# A lower bound from sets of anticommuting Pauli strings: the out-of-plane π electrons of the nitronium ion with its O1–N–O3 angle at 85°

The nitronium ion (NO₂⁺, SMILES O=[N+]=O, with its heavy atoms numbered from the left), with its O1–N–O3 angle set to 85°. Bond lengths in Å: O1–N, N–O3 1.09. We keep 4 electrons in 3 delocalized RHF/cc-pVDZ orbitals, named by their main parts, and freeze the other 18. Filled in the mean field: 1 = p(O1) + p(N) + p(O3), 2 = p(O1) − p(O3). Empty: 3 = p(O1) − p(N) + p(O3).

H = Σ h_pq E_pq + ½ Σ (pq|rs) (E_pq E_rs − δ_qr E_ps), where E_pq = a†_p↑ a_q↑ + a†_p↓ a_q↓. It is defined by these rounded integrals, in units of 10 millihartree, with h_pq = h_qp and (pq|rs) = (qp|rs) = (rs|pq). Any others are zero.
h11 = −271, h22 = −234, h33 = −210
(11|11) = 57, (11|22) = 52, (11|33) = 56, (22|22) = 58, (22|33) = 50, (33|33) = 59
(12|12) = 15, (13|13) = 14, (23|23) = 12
(11|13) = −4, (22|13) = 8, (33|13) = −7
(12|23) = 12

Proved bounds are rounded outwards, and the gaps between them come from the printed numbers. Means, estimates and other approximate numbers below are rounded one at a time, so a list of them can miss its exact total in the last digit, and one that shows as zero may just be small. The bounds and gains that are used to compare choices come from unrounded coefficients, so a proof with rounded ones can differ from them. Choices that are combined are tuned again together, so their gains do not simply add.

The aim is to bound the lowest energy E with two up and two down electrons from below, mainly by using which terms of H anticommute.

## Pauli strings

Give each spin orbital a qubit, and write a string as its 3 up qubits, a dot and its 3 down qubits. The Jordan–Wigner mapping turns an occupation into (1 − Z)/2, and a hop a†_p a_q + a†_q a_p into (XZ…ZX + YZ…ZY)/2, running from p to q. With fixed numbers of up and down electrons, exchanging X and Y in a half that has an even number of each, as all of ours do, leaves a string's mean unchanged, and so does exchanging the two halves, in a ground state that is even or odd under reversing all spins. So we may add up the coefficients of such equivalent strings, and later use whichever of them is convenient. Then E is the mean, in that ground state, of
−534 + 149 ZII·III + 116.5 IZI·III + 87.5 IIZ·III + 18.5 ZZI·III + 21 ZIZ·III + 14.25 ZII·ZII + 26 ZII·IZI + 28 ZII·IIZ + 19 IZZ·III + 14.5 IZI·IZI + 25 IZI·IIZ + 14.75 IIZ·IIZ + 4 XIX·III − 7 XZX·III + 4 XZX·ZII − 8 XZX·IZI + 7 XZX·IIZ + 15 XXI·XXI + 24 XXI·IXX + 14 XZX·XZX + 12 IXX·IXX

Each string P has P² = 1, so 1 ± P = (1 ± P)²/2 is a square. Bounding every string by itself gives E ≥ −534 − 629 = −1163.

## A trial state

H is small enough to diagonalize numerically, so we use the ground state and its energy to choose a short trial state, allowing up to nine configurations and 36 determinants in all. For an upper bound, mix these configurations, where |220⟩ means a†_1↑ a†_1↓ a†_2↑ a†_2↓ acting on the vacuum, and so on:
φ1 = |220⟩
φ2 = |202⟩
φ3 = |022⟩
The determinant |220⟩ has the energy −2·271 − 2·234 + 57 + 58 + 4·52 − 2·15 = −717. By the Slater–Condon rules, the lower triangle of ⟨φi|H + 717|φj⟩ is
φ1: 0
φ2: 12, 67
φ3: 14, 15, 122
Take ψ = 20 φ1 − 3 φ2 − 2 φ3. Then ⟨ψ|H + 717|ψ⟩ = −1289 and ⟨ψ|ψ⟩ = 413, so E ≤ −717 − 1289/413 ≤ −720.12.

## Using the numbers of electrons

A term c P wastes |c| + c ⟨P⟩, which we work out, like the later slacks and sums of squares, from unrounded means. In ψ, the strings with only Z waste about 353.6, and the others waste 89.2. But the numbers of electrons are fixed, so
M↑ = 1 + ZII·III + IZI·III + IIZ·III
is zero. So we can add ½ (M B + B M) for any B, which is the product M B without the pairs of strings that anticommute. Each string in B adds its coefficient to all its products with a single Z, so it can reduce several of them at once. We can also subtract a product (1 ± P)(1 ± P′) of commuting strings, which is a square, and wastes little if one factor nearly vanishes in ψ. We let B have a constant, each single Z and each hop with a nonzero (pq|rr), and allow every product in which P and P′ are single Z, or are ZZ that share a Z. We expect good multiples to cancel the strings whose signs are wrong for ψ, and to leave large ones with the right sign, as the next step will need those. To find the multiples, we don't use ψ, but look ahead, and tune them for a high bound together with sets of anticommuting strings of any size, with a small penalty on the products. We keep those multiples throughout, though others may suit single strings or pairs better. With multiples that were tuned numerically, together with anticommuting sets, adding
M↑ (−67 − 11.25 ZII·III − 7.25 IZI·III − 9.25 IIZ·III − 14.25 III·ZII − 11.75 III·IZI − 13.25 III·IIZ − 1.25 XZX·III + 8 III·XZX)
and subtracting
2.75(1 + IZI·III)(1 + III·IZI) + (1 − IIZ·III)(1 − III·IIZ) + 0.5(1 + ZIZ·III)(1 + ZII·IIZ)
leaves the constant −633 and these strings.

| string | coefficient | mean in ψ |
| --- | --- | --- |
| ZII·III | 56.5 | −0.98 |
| IZI·III | 25 | −0.96 |
| IZZ·III | 2.5 | −0.98 |
| XIX·III | 2.75 | 0.00 |
| XZX·III | −0.25 | 0.00 |
| XZX·ZII | 12 | 0.00 |
| XZX·IIZ | 15 | 0.00 |
| XXI·XXI | 15 | 0.03 |
| XXI·IXX | 24 | 0.00 |
| XZX·XZX | 14 | −0.19 |
| IXX·IXX | 12 | −0.29 |

The products waste about 0.4. Now the strings with only Z waste about 2.2 and the others 89.2, and bounding each by itself gives E ≥ −633 − 179 = −812.

## Pairs of anticommuting strings

Two strings anticommute when the number of places at which they have different letters, neither of them I, is odd. If all the strings in A = Σ c P anticommute with each other, their cross terms cancel and A² = Σ c². So for any r ≥ √(Σ c²), r + A ≥ (r + A)²/2r ≥ 0, and the whole set costs r in place of Σ |c|. We take r to be that root, rounded up. A small term x that joins a large term z then adds only about x²/2z. So we expect a string whose mean is small to do best with a partner that is large and already has the right sign. A large string can be divided among several sets, and it is best divided in proportion to the sizes of its partners.

Searching numerically through the 42 inequivalent pairs for the best bound, and then dropping any that add little, gives these.

| set | r | slack in ψ |
| --- | --- | --- |
| 2.7 ZII·III + 2.75 XIX·III | 3.86 | 1.21 |
| 12 ZII·III + 12 XZX·ZII | 16.98 | 5.21 |
| 15 ZII·III + 15 XZX·IIZ | 21.22 | 6.51 |
| 15 IZI·III + 15 XXI·XXI | 21.22 | 7.31 |
| 4.6 IZI·III + 4.6 XXI·IYY | 6.51 | 2.11 |
| 19.4 ZII·III + 19.4 YYI·IYY | 27.44 | 8.42 |
| 7.4 ZII·III + 7.4 XZX·XZX | 10.47 | 1.78 |
| 6.6 XZX·XZX + 6.6 IXX·IYY | 9.34 | 6.14 |
| 5.4 IZI·III + 5.4 IYY·IXX | 7.64 | 0.91 |

That leaves, outside any set,
2.5 IZZ·III − 0.25 XZX·III
whose sizes add up to 2.75, with a slack of about 0.30 in ψ.
Hence E ≥ −633 − 3.86 − 16.98 − 21.22 − 21.22 − 6.51 − 27.44 − 10.47 − 9.34 − 7.64 − 2.75 = −760.43.

## Larger sets

The same square shows that the means of anticommuting strings obey the uncertainty relation Σ ⟨P⟩² ≤ 1. The bound above, with its best shares, would be reached if each string had the mean −c/r of its set, or ±1 outside any set. A larger set can help only if those means break the relation. Repeat the numerical search, with sets of any size. Its result includes four larger sets. The table has the three with the largest r, and for comparison four random sets, cut to their three largest strings. The last column is what each would add alone to the pairs' bound (computed, not proved).

| source | strings | means that reach the bound | their sum of squares | the same sum in ψ | gain |
| --- | --- | --- | --- | --- | --- |
| the search | ZII·III, XZX·IIZ, XXI·XXI, YYI·IYY, XZX·YZY | −0.71, −0.71, −0.71, −0.71, −0.71 | 2.50 | 1.00 | 21.6 |
| the search | IZI·III, XXI·XXI, XXI·IYY, IYY·YYI, IYY·IXX | −0.71, −0.71, −0.71, −0.71, −0.71 | 2.50 | 1.00 | 17.4 |
| the search | ZII·III, XZX·ZII, YYI·XXI, XXI·IYY, XZX·XZX | −0.71, −0.71, −0.71, −0.71, −0.71 | 2.50 | 1.00 | 20.5 |
| random | XIX·III, YYI·XXI, YYI·IYY | −0.71, −0.71, −0.71 | 1.50 | 0.00 | 1.5 |
| random | XZX·III, IXX·XXI, IXX·IYY | 1.00, −0.71, −0.71 | 2.00 | 0.08 | 0.2 |
| random | ZII·XZX, YYI·YYI, IYY·IXX | −0.71, −0.71, −0.71 | 1.50 | 0.09 | 3.4 |
| random | IIZ·XZX, XXI·XXI, IXX·IYY | −0.71, −0.71, −0.71 | 1.50 | 0.09 | 3.4 |

In full, that search gives these sets.

| set | r | slack in ψ |
| --- | --- | --- |
| 4.7 ZII·III + 2.75 XIX·III + 0.9 YYI·XXI + 1.1 YYI·IYY | 5.63 | 1.05 |
| 23 ZII·III + 12 XZX·ZII + 4.3 YYI·XXI + 5.2 XXI·IYY + 6.2 XZX·XZX | 27.52 | 3.89 |
| 28.8 ZII·III + 15 XZX·IIZ + 5.3 XXI·XXI + 6.5 YYI·IYY + 7.8 XZX·YZY | 34.44 | 4.84 |
| 25 IZI·III + 4.5 XXI·XXI + 5.6 XXI·IYY + 5.6 IYY·YYI + 12 IYY·IXX | 29.19 | 1.92 |

That leaves, outside any set,
2.5 IZZ·III − 0.25 XZX·III
whose sizes add up to 2.75, with a slack of about 0.30 in ψ.
Hence E ≥ −633 − 5.63 − 27.52 − 34.44 − 29.19 − 2.75 = −732.53.

## Result

So −732.53 ≤ E ≤ −720.12 is proved for this Hamiltonian. The window is 12.41 wide (about 124 millihartree). Diagonalizing in floating point gives E ≈ −720.24, which isn't part of the proof.

# The same method for the out-of-plane π electrons of the nitronium ion with its O1–N–O3 angle at 105°

The nitronium ion (NO₂⁺, SMILES O=[N+]=O, with its heavy atoms numbered from the left), with its O1–N–O3 angle set to 105°. Bond lengths in Å: O1–N, N–O3 1.09. We keep 4 electrons in 3 delocalized RHF/cc-pVDZ orbitals, named by their main parts, and freeze the other 18. Filled in the mean field: 1 = p(O1) + p(N) + p(O3), 2 = p(O1) − p(O3). Empty: 3 = p(O1) − p(N) + p(O3).

H = Σ h_pq E_pq + ½ Σ (pq|rs) (E_pq E_rs − δ_qr E_ps), where E_pq = a†_p↑ a_q↑ + a†_p↓ a_q↓. It is defined by these rounded integrals, in units of 10 millihartree, with h_pq = h_qp and (pq|rs) = (qp|rs) = (rs|pq). Any others are zero.
h11 = −263, h22 = −231, h33 = −205, h13 = 4
(11|11) = 55, (11|22) = 50, (11|33) = 56, (22|22) = 56, (22|33) = 49, (33|33) = 58
(12|12) = 16, (13|13) = 14, (23|23) = 13
(11|13) = −5, (22|13) = 7, (33|13) = −7
(12|23) = 13

The aim is to bound the lowest energy E with two up and two down electrons from below, mainly by using which terms of H anticommute.

## Pauli strings

Give each spin orbital a qubit, and write a string as its 3 up qubits, a dot and its 3 down qubits. With fixed numbers of up and down electrons, exchanging X and Y in a half that has an even number of each, as all of ours do, leaves a string's mean unchanged, and so does exchanging the two halves, in a ground state that is even or odd under reversing all spins. So we may add up the coefficients of such equivalent strings, and later use whichever of them is convenient. Then E is the mean, in that ground state, of
−523.25 + 144.5 ZII·III + 118.5 IZI·III + 84.5 IIZ·III + 17 ZZI·III + 21 ZIZ·III + 13.75 ZII·ZII + 25 ZII·IZI + 28 ZII·IIZ + 18 IZZ·III + 14 IZI·IZI + 24.5 IZI·IIZ + 14.5 IIZ·IIZ + 6 XIX·III − 3 XZX·III + 5 XZX·ZII − 7 XZX·IZI + 7 XZX·IIZ + 16 XXI·XXI + 26 XXI·IXX + 14 XZX·XZX + 13 IXX·IXX

Bounding every string by itself gives E ≥ −523.25 − 620.25 = −1143.5.

## A trial state

H is small enough to diagonalize numerically, so we use the ground state and its energy to choose a short trial state, allowing up to nine configurations and 36 determinants in all. For an upper bound, mix these configurations, where |220⟩ means a†_1↑ a†_1↓ a†_2↑ a†_2↓ acting on the vacuum, and so on:
φ1 = |220⟩
φ2 = |202⟩
φ3 = |022⟩
The determinant |220⟩ has the energy −2·263 − 2·231 + 55 + 56 + 4·50 − 2·16 = −709. By the Slater–Condon rules, the lower triangle of ⟨φi|H + 709|φj⟩ is
φ1: 0
φ2: 13, 82
φ3: 14, 16, 121
Take ψ = 20 φ1 − 3 φ2 − 2 φ3. Then ⟨ψ|H + 709|ψ⟩ = −1266 and ⟨ψ|ψ⟩ = 413, so E ≤ −709 − 1266/413 ≤ −712.06.

## Using the numbers of electrons

A term c P wastes |c| + c ⟨P⟩, which we work out, like the later slacks and sums of squares, from unrounded means. In ψ, the strings with only Z waste about 340.5, and the others waste 91.0. But the numbers of electrons are fixed, so
M↑ = 1 + ZII·III + IZI·III + IIZ·III
is zero. So we can add ½ (M B + B M) for any B, which is the product M B without the pairs of strings that anticommute. With multiples that were tuned numerically, together with anticommuting sets, adding
M↑ (−62.25 − 10.5 ZII·III − 6.5 IZI·III − 9.5 IIZ·III − 13.75 III·ZII − 11.25 III·IZI − 13.25 III·IIZ − 4.25 XZX·III + 7 III·XZX)
and subtracting
2.75(1 + IZI·III)(1 + III·IZI) + 0.25(1 − IIZ·III)(1 − III·IIZ) + (1 + ZIZ·III)(1 + ZII·IIZ)
leaves the constant −616 and these strings.

| string | coefficient | mean in ψ |
| --- | --- | --- |
| ZII·III | 58 | −0.98 |
| IZI·III | 33 | −0.96 |
| IZZ·III | 2 | −0.98 |
| XIX·III | 1.75 | 0.00 |
| XZX·III | −0.25 | 0.00 |
| XZX·ZII | 12 | 0.00 |
| XZX·IIZ | 14 | 0.00 |
| XXI·XXI | 16 | 0.03 |
| XXI·IXX | 26 | 0.00 |
| XZX·XZX | 14 | −0.19 |
| IXX·IXX | 13 | −0.29 |

The products waste about 0.4. Now the strings with only Z waste about 2.6 and the others 91.0, and bounding each by itself gives E ≥ −616 − 190 = −806.

## Pairs of anticommuting strings

Searching numerically through the 42 inequivalent pairs for the best bound, and then dropping any that add little, gives these.

| set | r | slack in ψ |
| --- | --- | --- |
| 10.9 ZII·III + 12 XZX·ZII | 16.22 | 5.53 |
| 12.7 ZII·III + 14 XZX·IIZ | 18.91 | 6.46 |
| 18.2 IZI·III + 16 XXI·XXI | 24.24 | 7.30 |
| 23.7 ZII·III + 26 YYI·IYY | 35.19 | 11.95 |
| 10.7 ZII·III + 11.8 XZX·XZX | 15.93 | 3.15 |
| 2 IZZ·III + 2.2 XZX·XZX | 2.98 | 0.59 |
| 14.8 IZI·III + 13 IYY·IXX | 19.7 | 1.77 |

That leaves, outside any set,
1.75 XIX·III − 0.25 XZX·III
whose sizes add up to 2, with a slack of about 2.00 in ψ.
Hence E ≥ −616 − 16.22 − 18.91 − 24.24 − 35.19 − 15.93 − 2.98 − 19.7 − 2 = −751.17.

## Larger sets

Repeat the numerical search, with sets of any size. Its result includes four larger sets. The table has the three with the largest r, and for comparison four random sets, cut to their three largest strings. The last column is what each would add alone to the pairs' bound (computed, not proved).

| source | strings | means that reach the bound | their sum of squares | the same sum in ψ | gain |
| --- | --- | --- | --- | --- | --- |
| the search | IZI·III, XXI·XXI, XXI·IYY, IYY·YYI, IYY·IXX | −0.75, −0.66, −0.74, −0.74, −0.66 | 2.53 | 1.00 | 18.0 |
| the search | ZII·III, XZX·IIZ, XXI·XXI, YYI·IYY, XZX·YZY | −0.67, −0.74, −0.66, −0.74, −0.74 | 2.53 | 1.00 | 20.2 |
| the search | ZII·III, XZX·ZII, YYI·XXI, XXI·IYY, XZX·XZX | −0.67, −0.74, −0.66, −0.74, −0.74 | 2.53 | 1.00 | 19.4 |
| random | IZZ·III, YYI·XXI, YYI·IYY | −0.67, −0.66, −0.74 | 1.44 | 0.96 | 0.9 |
| random | XZX·III, IXX·XXI, IXX·IYY | 1.00, −0.74, −0.66 | 1.98 | 0.08 | 0.2 |
| random | ZII·XZX, YYI·YYI, IYY·IXX | −0.74, −0.66, −0.66 | 1.42 | 0.09 | 1.0 |
| random | IIZ·XZX, XXI·XXI, IXX·IYY | −0.74, −0.66, −0.66 | 1.42 | 0.09 | 1.0 |

In full, that search gives these sets.

| set | r | slack in ψ |
| --- | --- | --- |
| 3.2 ZII·III + 1.75 XIX·III + 0.6 YYI·XXI + 0.7 YYI·IYY | 3.77 | 0.65 |
| 25.3 ZII·III + 12 XZX·ZII + 4.5 YYI·XXI + 5.4 XXI·IYY + 6.5 XZX·XZX | 29.6 | 3.66 |
| 29.5 ZII·III + 14 XZX·IIZ + 5.3 XXI·XXI + 6.3 YYI·IYY + 7.5 XZX·YZY | 34.51 | 4.28 |
| 33 IZI·III + 5.6 XXI·XXI + 6.8 XXI·IYY + 6.8 IYY·YYI + 13 IYY·IXX | 37.18 | 2.00 |

That leaves, outside any set,
2 IZZ·III − 0.25 XZX·III
whose sizes add up to 2.25, with a slack of about 0.29 in ψ.
Hence E ≥ −616 − 3.77 − 29.6 − 34.51 − 37.18 − 2.25 = −723.31.

## Result

So −723.31 ≤ E ≤ −712.06 is proved for this Hamiltonian. The window is 11.25 wide (about 113 millihartree). Diagonalizing in floating point gives E ≈ −712.19, which isn't part of the proof.

# The same method for 4 electrons in 3 orbitals of the nitronium ion with its O1–N–O3 angle at 180°

The nitronium ion (NO₂⁺, SMILES O=[N+]=O, with its heavy atoms numbered from the left), with its O1–N–O3 angle set to 180°. Bond lengths in Å: O1–N, N–O3 1.09. We keep 4 electrons in 3 delocalized RHF/cc-pVDZ orbitals, named by their main parts, and freeze the other 18. Filled in the mean field: 1 = p(O1) + p(N) + p(O3), 2 = p(O1) − p(O3). Empty: 3 = p(O1) − p(N) + p(O3).

H = Σ h_pq E_pq + ½ Σ (pq|rs) (E_pq E_rs − δ_qr E_ps), where E_pq = a†_p↑ a_q↑ + a†_p↓ a_q↓. It is defined by these rounded integrals, in units of 10 millihartree, with h_pq = h_qp and (pq|rs) = (qp|rs) = (rs|pq). Any others are zero.
h11 = −256, h22 = −226, h33 = −201, h13 = 10
(11|11) = 54, (11|22) = 48, (11|33) = 55, (22|22) = 53, (22|33) = 50, (33|33) = 58
(12|12) = 17, (13|13) = 14, (23|23) = 15
(11|13) = −6, (22|13) = 5, (33|13) = −6
(12|23) = 15

The aim is to bound the lowest energy E with two up and two down electrons from below, mainly by using which terms of H anticommute.

## Pauli strings

Give each spin orbital a qubit, and write a string as its 3 up qubits, a dot and its 3 down qubits. With fixed numbers of up and down electrons, exchanging X and Y in a half that has an even number of each, as all of ours do, leaves a string's mean unchanged, and so does exchanging the two halves, in a ground state that is even or odd under reversing all spins. So we may add up the coefficients of such equivalent strings, and later use whichever of them is convenient. Then E is the mean, in that ground state, of
−511.75 + 141.5 ZII·III + 117.5 IZI·III + 81.5 IIZ·III + 15.5 ZZI·III + 20.5 ZIZ·III + 13.5 ZII·ZII + 24 ZII·IZI + 27.5 ZII·IIZ + 17.5 IZZ·III + 13.25 IZI·IZI + 25 IZI·IIZ + 14.5 IIZ·IIZ + 10 XIX·III + 3 XZX·III + 6 XZX·ZII − 5 XZX·IZI + 6 XZX·IIZ + 17 XXI·XXI + 30 XXI·IXX + 14 XZX·XZX + 15 IXX·IXX

Bounding every string by itself gives E ≥ −511.75 − 617.75 = −1129.5.

## A trial state

H is small enough to diagonalize numerically, so we use the ground state and its energy to choose a short trial state, allowing up to nine configurations and 36 determinants in all. For an upper bound, mix these configurations, where |220⟩ means a†_1↑ a†_1↓ a†_2↑ a†_2↓ acting on the vacuum, and so on:
φ1 = |220⟩
φ2 = |202⟩
φ3 = |022⟩
The determinant |220⟩ has the energy −2·256 − 2·226 + 54 + 53 + 4·48 − 2·17 = −699. By the Slater–Condon rules, the lower triangle of ⟨φi|H + 699|φj⟩ is
φ1: 0
φ2: 15, 89
φ3: 14, 17, 126
Take ψ = 20 φ1 − 3 φ2 − 2 φ3. Then ⟨ψ|H + 699|ψ⟩ = −1411 and ⟨ψ|ψ⟩ = 413, so E ≤ −699 − 1411/413 ≤ −702.41.

## Using the numbers of electrons

A term c P wastes |c| + c ⟨P⟩, which we work out, like the later slacks and sums of squares, from unrounded means. In ψ, the strings with only Z waste about 327.7, and the others waste 99.4. But the numbers of electrons are fixed, so
M↑ = 1 + ZII·III + IZI·III + IIZ·III
is zero. So we can add ½ (M B + B M) for any B, which is the product M B without the pairs of strings that anticommute. With multiples that were tuned numerically, together with anticommuting sets, adding
M↑ (−57.5 − 10.25 ZII·III − 5.25 IZI·III − 10.25 IIZ·III − 13.25 III·ZII − 10.75 III·IZI − 14.25 III·IIZ − 8.25 XZX·III + 5 III·XZX)
and subtracting
0.25(1 + ZII·III)(1 + III·ZII) + 2.5(1 + IZI·III)(1 + III·IZI) + 0.25(1 − IIZ·III)(1 − III·IIZ)
leaves the constant −598 and these strings.

| string | coefficient | mean in ψ |
| --- | --- | --- |
| ZII·III | 60 | −0.98 |
| IZI·III | 39 | −0.96 |
| IZZ·III | 2 | −0.98 |
| XIX·III | 1.75 | 0.00 |
| XZX·III | −0.25 | 0.00 |
| XZX·ZII | 11 | 0.00 |
| XZX·IIZ | 11 | 0.00 |
| XXI·XXI | 17 | 0.03 |
| XXI·IXX | 30 | 0.00 |
| XZX·XZX | 14 | −0.19 |
| IXX·IXX | 15 | −0.29 |

The products waste about 0.3. Now the strings with only Z waste about 2.9 and the others 93.4, and bounding each by itself gives E ≥ −598 − 201 = −799.

## Pairs of anticommuting strings

Searching numerically through the 42 inequivalent pairs for the best bound, and then dropping any that add little, gives these.

| set | r | slack in ψ |
| --- | --- | --- |
| 10.3 ZII·III + 11 XZX·ZII | 15.07 | 4.97 |
| 10.3 ZII·III + 11 XZX·IIZ | 15.07 | 4.97 |
| 20.7 IZI·III + 17 XXI·XXI | 26.79 | 7.49 |
| 28.2 ZII·III + 30 YYI·IYY | 41.18 | 13.53 |
| 11.2 ZII·III + 11.9 XZX·XZX | 16.35 | 3.06 |
| 2 IZZ·III + 2.1 XZX·XZX | 2.9 | 0.53 |
| 18.3 IZI·III + 15 IYY·IXX | 23.67 | 1.81 |

That leaves, outside any set,
1.75 XIX·III − 0.25 XZX·III
whose sizes add up to 2, with a slack of about 2.00 in ψ.
Hence E ≥ −598 − 15.07 − 15.07 − 26.79 − 41.18 − 16.35 − 2.9 − 23.67 − 2 = −741.03.

## Larger sets

Repeat the numerical search, with sets of any size. Its result includes four larger sets. The table has the three with the largest r, and for comparison four random sets, cut to their three largest strings. The last column is what each would add alone to the pairs' bound (computed, not proved).

| source | strings | means that reach the bound | their sum of squares | the same sum in ψ | gain |
| --- | --- | --- | --- | --- | --- |
| the search | IZI·III, XXI·XXI, XXI·IYY, IYY·YYI, IYY·IXX | −0.77, −0.63, −0.73, −0.73, −0.63 | 2.46 | 1.00 | 19.5 |
| the search | ZII·III, XZX·ZII, YYI·XXI, XXI·IYY, XZX·XZX | −0.68, −0.73, −0.63, −0.73, −0.73 | 2.46 | 1.00 | 19.3 |
| the search | ZII·III, XZX·IIZ, XXI·XXI, YYI·IYY, XZX·YZY | −0.68, −0.73, −0.63, −0.73, −0.73 | 2.46 | 1.00 | 19.3 |
| random | IZZ·III, YYI·XXI, YYI·IYY | −0.68, −0.63, −0.73 | 1.40 | 0.96 | 0.7 |
| random | XZX·III, IXX·XXI, IXX·IYY | 1.00, −0.73, −0.63 | 1.93 | 0.08 | 0.2 |
| random | ZII·XZX, YYI·YYI, IYY·IXX | −0.73, −0.63, −0.63 | 1.34 | 0.09 | 0.7 |
| random | IIZ·XZX, XXI·XXI, IXX·IYY | −0.73, −0.63, −0.63 | 1.34 | 0.09 | 0.7 |

In full, that search gives these sets.

| set | r | slack in ψ |
| --- | --- | --- |
| 3.8 ZII·III + 1.75 XIX·III + 0.7 YYI·XXI + 0.8 YYI·IYY | 4.32 | 0.61 |
| 28.1 ZII·III + 11 XZX·ZII + 4.8 YYI·XXI + 6.1 XXI·IYY + 7 XZX·XZX | 31.94 | 3.17 |
| 28.1 ZII·III + 11 XZX·IIZ + 4.8 XXI·XXI + 6.1 YYI·IYY + 7 XZX·YZY | 31.94 | 3.17 |
| 39 IZI·III + 6.7 XXI·XXI + 8.4 XXI·IYY + 8.6 IYY·YYI + 15 IYY·IXX | 44 | 2.54 |

That leaves, outside any set,
2 IZZ·III − 0.25 XZX·III
whose sizes add up to 2.25, with a slack of about 0.29 in ψ.
Hence E ≥ −598 − 4.32 − 31.94 − 31.94 − 44 − 2.25 = −712.45.

## Result

So −712.45 ≤ E ≤ −702.41 is proved for this Hamiltonian. The window is 10.04 wide (about 100 millihartree). Diagonalizing in floating point gives E ≈ −702.48, which isn't part of the proof.

# The same method for one S–O σ bond and two lone pairs of sulfur dioxide with its S–O3 bond stretched to 2.00 Å

Sulfur dioxide (O₂S, SMILES O=S=O, with its heavy atoms numbered from the left), with its S–O3 bond stretched from 1.43 to 2.00 Å. It lies in the xy plane. We keep 6 electrons in 4 localized RHF/6-31G orbitals, and freeze the other 26. Filled in the mean field: 1 = σ(S–O3), 2 = p(O3), 3 = pz(O3). Empty: 4 = σ*(S–O3). Only the repulsion integrals that round to at least 30 millihartree in size are kept, and the mean field of the others is included in h.

H = Σ h_pq E_pq + ½ Σ (pq|rs) (E_pq E_rs − δ_qr E_ps), where E_pq = a†_p↑ a_q↑ + a†_p↓ a_q↓. It is defined by these rounded integrals, in units of 10 millihartree, with h_pq = h_qp and (pq|rs) = (qp|rs) = (rs|pq). Any others are zero.
h11 = −280, h22 = −338, h33 = −334, h44 = −303, h14 = 63
(11|11) = 54, (11|22) = 40, (11|33) = 40, (11|44) = 46, (22|22) = 76, (22|33) = 67, (22|44) = 61, (33|33) = 73, (33|44) = 60, (44|44) = 63
(14|14) = 12, (23|23) = 4, (24|24) = 3, (34|34) = 3
(11|14) = 3, (22|14) = −17, (33|14) = −16, (44|14) = −13

The aim is to bound the lowest energy E with three up and three down electrons from below, mainly by using which terms of H anticommute.

## Pauli strings

Give each spin orbital a qubit, and write a string as its 4 up qubits, a dot and its 4 down qubits. With fixed numbers of up and down electrons, exchanging X and Y in a half that has an even number of each, as all of ours do, leaves a string's mean unchanged, and so does exchanging the two halves, in a ground state that is even or odd under reversing all spins. So we may add up the coefficients of such equivalent strings, and later use whichever of them is convenient. Then E is the mean, in that ground state, of
−885.5 + 133 ZIII·IIII + 135.5 IZII·IIII + 134 IIZI·IIII + 113.5 IIIZ·IIII + 20 ZZII·IIII + 20 ZIZI·IIII + 17 ZIIZ·IIII + 13.5 ZIII·ZIII + 20 ZIII·IZII + 20 ZIII·IIZI + 23 ZIII·IIIZ + 31.5 IZZI·IIII + 29 IZIZ·IIII + 19 IZII·IZII + 33.5 IZII·IIZI + 30.5 IZII·IIIZ + 28.5 IIZZ·IIII + 18.25 IIZI·IIZI + 30 IIZI·IIIZ + 15.75 IIIZ·IIIZ + 16 XZIX·IIII + 17 XIZX·IIII + 50 XZZX·IIII − 3 XZZX·ZIII + 17 XZZX·IZII + 16 XZZX·IIZI + 13 XZZX·IIIZ + 12 XZZX·XZZX + 4 IXXI·IXXI + 3 IXZX·IXZX + 3 IIXX·IIXX

Bounding every string by itself gives E ≥ −885.5 − 1039.5 = −1925.

## A trial state

H is small enough to diagonalize numerically, so we use the ground state and its energy to choose a short trial state, allowing up to nine configurations and 36 determinants in all. For an upper bound, mix these configurations, where |2220⟩ means a†_1↑ a†_1↓ a†_2↑ a†_2↓ a†_3↑ a†_3↓ acting on the vacuum, and so on:
φ1 = |2220⟩
φ2 = |0222⟩
φ3 = |2202⟩
φ4 = |2022⟩
The determinant |2220⟩ has the energy −2·280 − 2·338 − 2·334 + 54 + 76 + 73 + 4·40 + 4·40 + 4·67 − 2·4 = −1121. By the Slater–Condon rules, the lower triangle of ⟨φi|H + 1121|φj⟩ is
φ1: 0
φ2: 12, 115
φ3: 3, 0, 30
φ4: 3, 0, 4, 31
Take ψ = 10 φ1 − φ2 − φ3 − φ4. Then ⟨ψ|H + 1121|ψ⟩ = −176 and ⟨ψ|ψ⟩ = 103, so E ≤ −1121 − 176/103 ≤ −1122.70.

## Using the numbers of electrons

A term c P wastes |c| + c ⟨P⟩, which we work out, like the later slacks and sums of squares, from unrounded means. In ψ, the strings with only Z waste about 651.7, and the others waste 150.6. But the numbers of electrons are fixed, so
M↑ = 2 + ZIII·IIII + IZII·IIII + IIZI·IIII + IIIZ·IIII
is zero. So we can add ½ (M B + B M) for any B, which is the product M B without the pairs of strings that anticommute. With multiples that were tuned numerically, together with anticommuting sets, adding
M↑ (−66 − 4.5 ZIII·IIII − 15.75 IZII·IIII − 15.75 IIZI·IIII − 12.5 IIIZ·IIII − 9.75 IIII·ZIII − 17 IIII·IZII − 16.5 IIII·IIZI − 13.25 IIII·IIIZ − 12.75 XZZX·IIII − 12.25 IIII·XZZX)
and subtracting
3.75(1 + ZIII·IIII)(1 + IIII·ZIII) + 2(1 + IZII·IIII)(1 + IIII·IZII) + 1.75(1 + IIZI·IIII)(1 + IIII·IIZI) + 2(1 − IIIZ·IIII)(1 − IIII·IIIZ) + 0.25(1 + IIZZ·IIII)(1 + IIZI·IIIZ)
leaves the constant −1075.75 and these strings.

| string | coefficient | mean in ψ |
| --- | --- | --- |
| ZIII·IIII | 31 | −0.98 |
| ZZII·IIII | −0.25 | 0.96 |
| ZIZI·IIII | −0.25 | 0.96 |
| ZIII·IZII | −6.75 | 0.96 |
| ZIII·IIZI | −6.25 | 0.96 |
| IZIZ·IIII | 0.75 | −0.96 |
| IZII·IIIZ | 0.25 | −0.96 |
| IIIZ·IIIZ | 0.25 | 1.00 |
| XZIX·IIII | 3.25 | 0.00 |
| XIZX·IIII | 4.25 | 0.00 |
| XZZX·ZIII | −15.25 | 0.00 |
| XZZX·IZII | 4.75 | 0.00 |
| XZZX·IIZI | 3.75 | 0.00 |
| XZZX·IIIZ | 0.75 | 0.00 |
| XZZX·XZZX | 12 | −0.19 |
| IXXI·IXXI | 4 | 0.02 |
| IXZX·IXZX | 3 | −0.19 |
| IIXX·IIXX | 3 | −0.19 |

The products waste about 0.5. Now the strings with only Z waste about 1.7 and the others 50.6, and bounding each by itself gives E ≥ −1075.75 − 99.75 = −1175.5.

## Pairs of anticommuting strings

Searching numerically through the 98 inequivalent pairs for the best bound, and then dropping any that add little, gives these.

| set | r | slack in ψ |
| --- | --- | --- |
| 1.8 ZIII·IIII + 1.75 XZIX·IIII | 2.52 | 0.75 |
| 4.4 ZIII·IIII + 4.25 XIZX·IIII | 6.12 | 1.81 |
| 16 ZIII·IIII − 15.25 XZZX·ZIII | 22.11 | 6.42 |
| 4.9 ZIII·IIII + 4.75 XZZX·IZII | 6.83 | 2.03 |
| 3.9 ZIII·IIII + 3.75 XZZX·IIZI | 5.42 | 1.60 |
| −6.75 ZIII·IZII + 7 XZZX·XZZX | 9.73 | 1.88 |
| −4.75 ZIII·IIZI + 5 XZZX·XZZX | 6.9 | 1.36 |
| −1.5 ZIII·IIZI + 1.5 IXXI·IXXI | 2.13 | 0.72 |
| 1.5 XZIX·IIII + 1.6 IXXI·IXXI | 2.2 | 2.23 |
| 0.9 IXXI·IXXI + 0.9 IXZX·IYZY | 1.28 | 1.12 |
| 0.75 IZIZ·IIII + 0.8 IIYY·IIXX | 1.1 | 0.22 |
| 2.1 IXZX·IXZX + 2.2 IIYY·IIXX | 3.05 | 2.22 |

That leaves, outside any set,
−0.25 ZZII·IIII − 0.25 ZIZI·IIII + 0.25 IZII·IIIZ + 0.25 IIIZ·IIIZ + 0.75 XZZX·IIIZ
whose sizes add up to 1.75, with a slack of about 1.28 in ψ.
Hence E ≥ −1075.75 − 2.52 − 6.12 − 22.11 − 6.83 − 5.42 − 9.73 − 6.9 − 2.13 − 2.2 − 1.28 − 1.1 − 3.05 − 1.75 = −1146.89.

## Larger sets

Repeat the numerical search, with sets of any size. Its result includes five larger sets. The table has the three with the largest r, and for comparison four random sets, cut to their three largest strings. The last column is what each would add alone to the pairs' bound (computed, not proved).

| source | strings | means that reach the bound | their sum of squares | the same sum in ψ | gain |
| --- | --- | --- | --- | --- | --- |
| the search | ZIII·IIII, XZZX·ZIII, XZZX·XZZX | −0.72, 0.69, −0.72 | 1.52 | 1.00 | 3.9 |
| the search | ZIII·IZII, XZZX·IZII, IXXI·IXXI, IYZY·IXZX | 0.69, −0.69, −0.72, −0.69 | 1.96 | 0.96 | 2.5 |
| the search | ZIII·IIZI, XIZX·IIII, IXXI·IXXI, IIXX·IIYY | 0.69, −0.69, −0.72, −0.72 | 2.00 | 0.96 | 2.2 |
| random | ZIII·IZII, XZZX·ZIII, XZZX·XZZX | 0.69, 0.69, −0.72 | 1.48 | 0.96 | 2.6 |
| random | IZIZ·IIII, XZZX·XZZX, IIYY·IIXX | −0.69, −0.72, −0.72 | 1.52 | 1.00 | 0.4 |
| random | XZZX·ZIII, IIZI·XZZX, IXZX·IXZX | 0.69, −0.69, −0.69 | 1.44 | 0.04 | 0.6 |
| random | XZZX·IZII, IXXI·IXXI, IIXX·IIYY | −0.69, −0.72, −0.72 | 1.52 | 0.04 | 0.8 |

In full, that search gives these sets.

| set | r | slack in ψ |
| --- | --- | --- |
| 3.8 ZIII·IIII + 3.25 XZIX·IIII | 5.01 | 1.28 |
| 3.6 ZIII·IIII + 3.05 XZZX·IIZI | 4.72 | 1.19 |
| 22.5 ZIII·IIII − 15.25 XZZX·ZIII + 11.4 XZZX·XZZX | 29.48 | 5.20 |
| 1.1 ZIII·IIII + 0.75 XZZX·IIIZ + 0.6 XZZX·XZZX | 1.47 | 0.27 |
| −6.75 ZIII·IZII + 4.75 XZZX·IZII + 2 IXXI·IXXI + 3 IYZY·IXZX | 9.01 | 1.98 |
| −6.25 ZIII·IIZI + 4.25 XIZX·IIII + 1.8 IXXI·IXXI + 2.6 IIXX·IIYY | 8.2 | 1.72 |
| 0.75 IZIZ·IIII + 0.7 XZZX·IIZI + 0.2 IXXI·IXXI + 0.4 IIYY·IIXX | 1.12 | 0.33 |

That leaves, outside any set,
−0.25 ZZII·IIII − 0.25 ZIZI·IIII + 0.25 IZII·IIIZ + 0.25 IIIZ·IIIZ
whose sizes add up to 1, with a slack of about 0.53 in ψ.
Hence E ≥ −1075.75 − 5.01 − 4.72 − 29.48 − 1.47 − 9.01 − 8.2 − 1.12 − 1 = −1135.76.

## Result

So −1135.76 ≤ E ≤ −1122.70 is proved for this Hamiltonian. The window is 13.06 wide (about 131 millihartree). Diagonalizing in floating point gives E ≈ −1122.83, which isn't part of the proof.